The valence population of Si in quartet LiSi from density matrices under an energy cap

LiSi has a bond of 2.36 Å, with z pointing from Li to Si. Ĥ is the Coulomb Hamiltonian of 5 electrons (12 more are frozen) in 8 orbitals: 5σ² 6σ¹ 2π² of Hartree–Fock (ROHF) in cc-pVTZ, and the 4 virtual combinations closest to the ANO-RCC-MB space. Its rounded integrals define a finite-basis problem, not the continuum one. Energies are in mEh, with totals counted from E(ROHF) = −296.335 Eh. The spin-averaged Fock levels are 5σ −497 (78% on Si), 6σ −96 (91% on Si), 2π −70 (86% on Si), 7σ 12 (97% on Li), 3π 100 (86% on Li) and 8σ 215 (72% on Li). Percentages are uncertified weights of orbitals on atoms and, below, of vectors in excitations i → a of the ROHF determinant (only the largest are listed).

ψ is the lowest of 144 ⁴A₂ states (in C₂v), and A is the valence population of Si, the number of electrons in its atomic orbitals. Operators are projected on these states. Atomic orbitals are the valence ANO-RCC-MB functions, projected on the active orbitals and Löwdin-orthogonalized. Enclose ⟨A⟩ in ψ by semidefinite programs over the 352 elements of the spin-averaged one- and two-electron density matrices, given the electron number N, the spin S and an upper bound U on the energy. Only the mean of S² is imposed, which is weaker than working in the state of largest S_z. Bounds are rounded outwards. Widths are taken from the printed bounds; other table entries, intermediate steps and diagnostics use unrounded values.

The one-electron matrix of A has the rounded eigenvalues 0 (×4), 1 (×4). Filling the unrounded ones from either end with 4 up spins and 1 down spin gives A₋ = 0 ≤ A ≤ A₊ = 5. Shell by shell, ROHF gives 2×0.7829 (5σ) + 0.9079 (6σ) + 2×0.8638 (2π) ≈ 4.201. Every state has ⟨O†O⟩ ≥ 0 for O ~ aa (D), a†a† (Q) and a†a (G), and ⟨O†O + OO†⟩ ≥ 0 for aaa (T1) and a†aa (T2). For O ~ a†a that keep its spin and spatial symmetry, the eigenstate ψ also obeys 8 Brillouin equations ⟨[Ĥ, O]⟩ = 0 (B) and, being the lowest, stability, ⟨[O†, [Ĥ, O]]⟩ ≥ 0 (St). So ⟨A⟩ lies between the extremes of A over all density matrices that pass these tests and have ⟨Ĥ⟩ ≤ U; no gap is needed. With U = −11.57, from full CI, verified dual solutions give these intervals, whose widths are in units of 0.0809, the distance from ROHF's 4.2012 to the uncertified true 4.1203:
conditions | largest block | seconds | energy ≥ | ⟨A⟩ | width
D and occupations ≤ 2 | 16 | 0.47 | −474 | [2.01, A₊] | 37
DQ | 16 | 0.55 | −83 | [2.58, 4.47] | 23
DQG | 24 | 1.3 | −18.0 | [3.83, 4.30] | 5.8
DQG + B | 24 | 1.1 | −18.0 | [3.96, 4.17] | 2.6
DQG + T1 + T2 | 160 | 29 | −12.20 | [4.04, 4.19] | 1.9
DQG + T1 + T2 + B | 160 | 28 | −12.20 | [4.086, 4.140] | 0.67

B removes 55% of the DQG width. It cannot raise the energy bound, since the relaxed set is closed under orbital rotations. T1 and T2 take the distance from that bound to U from 6.43 to 0.63, for which a square-root law predicts a width of 0.47×√(0.63/6.43) ≈ 0.15; it is 0.15. Keeping occupations between 0 and 2, DQG + B gives [3.63, 4.20] without D, [3.86, 4.29] without Q and [2.69, 4.19] without G.

On states of this N and S, with the squares O†O sorted by O's spin, the DQG certificates read, with rounded multipliers, A − 3.83 ⪰ 0.0187(U − Ĥ) + squares, whose mean in ψ includes 62% from singlet G, 18% from triplet G and 13% from singlet D; and 4.30 − A ⪰ 0.0167(U − Ĥ) + squares, whose mean in ψ includes 44% from singlet G, 21% from triplet G and 14% from singlet Q. DQG's extreme one-electron density matrices (uncertified) differ most in:
element | of A | at the minimum | in ψ | at the maximum
2π–3π | 0.343 | −0.120 | −0.028 | 0.042
6σ–7σ | 0.16 | −0.125 | −0.041 | 0.005
5σ–8σ | 0.395 | −0.040 | 0.001 | 0.068
6σ–8σ | 0.21 | −0.060 | −0.016 | 0.016
The minimum has |⟨[Ĥ, O]⟩| = 82 for the rotation of 5σ into 8σ, and a violated doublet T2 condition, led by a†(6σ) a(6σ) a(5σ). The maximum has |⟨[Ĥ, O]⟩| = 89 for the rotation of 5σ into 8σ, and a violated doublet T2 condition, led by a†(6σ) a(6σ) a(5σ).

Looser caps give these intervals, beside the extremes over genuine states under the same cap:
cap U | all ⁴A₂ states (uncertified) | DQG | DQG + B | DQG + B + St
none | – | [A₋, A₊] | [0.09, 4.53] | [1.79, 4.37]
0 (ROHF) | [3.80, 4.40] | [3.67, 4.44] | [3.87, 4.22] | [3.87, 4.21]
−11.1 (CISD) | [4.06, 4.18] | [3.83, 4.31] | [3.95, 4.17] | [3.95, 4.17]
−11.57 (full CI) | [4.1160, 4.1246] | [3.83, 4.30] | [3.96, 4.17] | [3.96, 4.17]

Under the ROHF cap, DQG + B gives a narrower interval than perfect knowledge of which density matrices belong to states would. With no cap, B and St leave 52% of DQG's interval, and B alone 89%. The ROHF value, 4.2012, is first excluded by DQG + B, and DQG + T1 + T2 + B proves that correlation in this space lowers ⟨A⟩ by 0.061 to 0.116. The net charge on Si, 4 − ⟨A⟩, lies in [−0.140, −0.086].